A particle on a graph of five sites and seven bonds with one lead

A particle hops with amplitude −1 along the bonds 1–2, 1–3, 1–4, 2–5, 3–4, 3–5, 4–5, and along semi-infinite chains: one at site 5. The graph's sites have energies ε, and the chains' sites 0. Is the bottom of the spectrum, E₀, a bound state below the band edge −2?
  (a) ε = (0, 1, 2, 0, 1)
  (b) ε = (1, 0, 0, 0, 0)
  (c) ε = (1, 1, 0, 0, 1)
  (d) ε = (0, 1, 0, 0, 0)

Bounds are rounded outwards (lower ones down, upper ones up). Percentages come from the rounded numbers as printed.

(a) No hopping is positive, so for any positive ψ, H minus the ratios Hψ/ψ is a sum of squares. The least ratio is therefore a lower bound, even if ψ is not normalizable. Let ψ change by a factor x with each step out along a chain, where the ratio is then −x − 1/x. With x = 4/7 and ψ = (25, 14, 17, 27, 21), Hψ on the graph is
  −14 − 17 − 27 = −58, 14 − 25 − 21 = −32, 34 − 25 − 27 − 21 = −39, −25 − 17 − 21 = −63, 21 − 14 − 17 − 27 − 12 = −49
The least ratio is −7/3 there and −65/28 outside, so E₀ ≥ −7/3 ≥ −2.3334.

For an upper bound, take x = 4/7 and ψ = (7, 4, 5, 8, 6). A chain at site i has the amplitudes ψᵢx, ψᵢx², …, which add ψᵢ²x²/(1 − x²) to the squared norm and −2ψᵢ²x/(1 − x²) to the energy. Over the chains Σψᵢ² = 36, so ⟨H⟩ = [−2(28 + 35 + 56 + 24 + 40 + 30 + 48) + 16 + 50 + 36 − 36·(56/33)]/[190 + 36·(16/33)] = −378/163 ≤ −2.3190. As that is below −2, the particle binds.

Hence −2.3334 ≤ E₀ ≤ −2.3190, a gap of 4.5% of the trial state's binding energy (2.319 − 2 = 0.319). Numerically (uncertified) E₀ ≈ −2.3207, so the lower bound has 88% of the slack.

(b) With x = 5/12 and ψ = (19, 18, 27, 27, 30), Hψ is
  19 − 18 − 27 − 27 = −53, −19 − 30 = −49, −19 − 27 − 30 = −76, −19 − 27 − 30 = −76, −18 − 27 − 27 − 25/2 = −169/2
The least ratio is −169/60 there and −169/60 outside, so E₀ ≥ −169/60 ≥ −2.8167.

For an upper bound, take x = 2/5 and ψ = (4, 4, 6, 6, 7). Over the chains Σψᵢ² = 49, so ⟨H⟩ = [−2(16 + 24 + 24 + 28 + 36 + 42 + 42) + 16 − 49·(20/21)]/[153 + 49·(4/21)] = −1364/487 ≤ −2.8008. As that is below −2, the particle binds.

Hence −2.8167 ≤ E₀ ≤ −2.8008, a gap of 2.0% of the trial state's binding energy (2.8008 − 2 = 0.8008). Numerically E₀ ≈ −2.8036, so the lower bound has 82% of the slack.

(c) With x = 1/2 and ψ = (19, 12, 27, 27, 22), Hψ is
  19 − 12 − 27 − 27 = −47, 12 − 19 − 22 = −29, −19 − 27 − 22 = −68, −19 − 27 − 22 = −68, 22 − 12 − 27 − 27 − 11 = −55
The least ratio is −68/27 there and −5/2 outside, so E₀ ≥ −68/27 ≥ −2.5186.

For an upper bound, take x = 1/2 and ψ = (5, 3, 7, 7, 6). Over the chains Σψᵢ² = 36, so ⟨H⟩ = [−2(15 + 35 + 35 + 18 + 49 + 42 + 42) + 25 + 9 + 36 − 36·(4/3)]/[168 + 36·(1/3)] = −5/2 = −2.5. As that is below −2, the particle binds.

Hence −2.5186 ≤ E₀ ≤ −2.5, a gap of 3.7% of the trial state's binding energy (2.5 − 2 = 0.5). Numerically E₀ ≈ −2.5023, so the lower bound has 88% of the slack.

(d) With x = 2/5 and ψ = (25, 14, 29, 29, 29), Hψ is
  −14 − 29 − 29 = −72, 14 − 25 − 29 = −40, −25 − 29 − 29 = −83, −25 − 29 − 29 = −83, −14 − 29 − 29 − 58/5 = −418/5
The least ratio is −418/145 there and −29/10 outside, so E₀ ≥ −29/10 = −2.9.

For an upper bound, take x = 2/5 and ψ = (5, 3, 6, 6, 6). Over the chains Σψᵢ² = 36, so ⟨H⟩ = [−2(15 + 30 + 30 + 18 + 36 + 36 + 36) + 9 − 36·(20/21)]/[142 + 36·(4/21)] = −2991/1042 ≤ −2.8704. As that is below −2, the particle binds.

Hence −2.9 ≤ E₀ ≤ −2.8704, a gap of 3.4% of the trial state's binding energy (2.8704 − 2 = 0.8704). Numerically E₀ ≈ −2.8717, so the lower bound has 96% of the slack.